Two qubits with Heisenberg exchange, and one mode with transverse coupling

With Pauli matrices X, Y, Z and an untruncated oscillator a, in units of a's quantum,
H = 0.5Z₁ + Z₂ + 0.25(X₁X₂ + Y₁Y₂ + Z₁Z₂) + a†a + (0.4X₁ + 0.2X₂)(a + a†).
Bound the ground energy E from below, by sums of squares and by constraints on the ground state's moments.

Bounds are rounded outwards (lower ones down, upper ones up). Gaps and percentages come from the printed numbers.

H is real and commutes with Z₁Z₂(−1)^(a†a). A Ritz state with up to 6 quanta gives E ≤ −1.36681469, which is S ≈ 0.117 below the uncoupled level at −1.250. Dropping the square A†A with A = 0.4X₁ + 0.2X₂ + a leaves −0.2 + 0.5Z₁ + Z₂ + 0.09X₁X₂ + 0.25(Y₁Y₂ + Z₁Z₂), so E ≥ −1.4586, a gap of 0.78 S.

Any other squares A†A may be dropped too, if what remains acts on the qubits alone. Letting A combine a, a† and qubit operators of the same symmetry gives −1.3711, closing 95% of that gap. Further terms in A, the best pair first, with the runners-up in brackets:
Z₁a and Z₁a†: −1.36701, 99.8% closed (in their place, the pair with Z₁Z₂a would reach about −1.36703 and that with Y₁Y₂a −1.36930).

Pruned and rounded, such a certificate is H = R + Σ Qᵢⱼvᵢ†vⱼ, with Q positive semidefinite and given by its lower triangle:
v = (X₁, iY₁, Z₁X₂, iZ₁Y₂, a, a†, Z₁a, Z₁a†),
Q = [0.158; −0.131, 0.18; −0.114, 0.131, 0.377; 0.119, −0.124, −0.375, 0.376; 0.079, −0.063, 0.001, 0.002, 0.052; 0.025, −0.016, −0.001, 0.002, 0.016, 0.006; −0.005, 0.257, 0.12, −0.082, 0.006, 0.017, 0.917; −0.052, 0.039, 0.08, −0.082, −0.017, −0.006, −0.016, 0.025].
Expanding reproduces H's terms with oscillators, here up to adjoints:
X₁a: 0.079 + 0.025 + 0.257 + 0.039 = 0.4
X₂a: 0.12 + 0.08 = 0.2
a†a: 0.052 + 0.006 + 0.917 + 0.025 = 1
iY₁a: 0.005 − 0.052 + 0.063 − 0.016 = 0
iY₂a: 0.082 − 0.082 = 0
Z₁X₂a: 0.001 − 0.001 = 0
iZ₁Y₂a: −0.002 + 0.002 = 0
a²: 0.016 − 0.016 = 0
Z₁a²: −0.017 + 0.017 = 0
Z₁a†a: 2·0.006 − 2·0.006 = 0
What remains is R = −1.122 + 0.25(Z₁ + Z₂) − 0.012(X₁X₂ − Y₁Y₂) + 0.25Z₁Z₂, whose lowest eigenvalue gives E ≥ −1.373. This short version closes 93% of the first gap.

Allowing every A that is linear in the oscillator is the same as minimizing ⟨H⟩ over moments of degree 2 with all ⟨A†A⟩ ≥ 0, and gives −1.36681501. An eigenstate also has ⟨[H, O]⟩ = 0.
A ground state has ⟨O†[H, O]⟩ ≥ 0 as well, since O cannot lower its energy. One case limits the fourth moment:
O = a²: ⟨0.8X₁a†²a + 0.4X₂a†²a + 2a†²a²⟩ ≤ 0.

In the table O runs over the products whose commutator fits the degree, and ⟨Oᵢ†[H, Oⱼ]⟩ is a positive matrix.
constraints | moments | lower bound | gap/S | time
degree 2: squares | 27 | −1.36681501 | 2.7e-6 | 10 ms
and [H, O] | 27 | −1.36681482 | 1.1e-6 | 20 ms
and O†[H, O] | 27 | −1.36681478 | 7.7e-7 | 50 ms
degree 4: squares alone | 65 | −1.36681501 | 2.7e-6 | 30 ms
and O†[H, O] for O = a² | 65 | −1.36681491 | 1.9e-6 | 40 ms
and [H, O] | 65 | −1.36681476 | 6.0e-7 | 40 ms
and O†[H, O] | 65 | −1.36681472* | 2.6e-7 | 0.1 s
*Proved, but the solver was too inaccurate to tell whether these constraints give more.
Squares of degree 4 alone gain nothing, as their quartic terms cannot cancel. The solver's residuals are bounded with the ground state's ‖aᵏψ‖ ≤ 0.6ᵏ, which follows from taking those powers for O. Maximizing ⟨H⟩ under the last row's constraints gives E ≤ −1.3668146 with no trial state.

With ⟨H⟩ held below the Ritz bound, the sixth row encloses these moments of the equal mixture of ground states:
moment | first row's optimum (uncertified) | proved
⟨Z₁⟩ | −0.862 | [−0.8621, −0.8620]
⟨Z₂⟩ | −0.995 | [−0.9948, −0.9947]
⟨X₁X₂⟩ | 0.067 | [0.0669, 0.0670]
⟨Y₁Y₂⟩ | −0.024 | [−0.0242, −0.0241]
⟨Z₁Z₂⟩ | 0.860 | [0.8604, 0.8605]
⟨X₁a⟩ | −0.285 | [−0.2854, −0.2853]
⟨X₂a⟩ | −0.059 | [−0.0591, −0.0590]
⟨a²⟩ | 0.126 | [0.1259, 0.1260]
⟨a†a⟩ | 0.085 | [0.0850, 0.0851]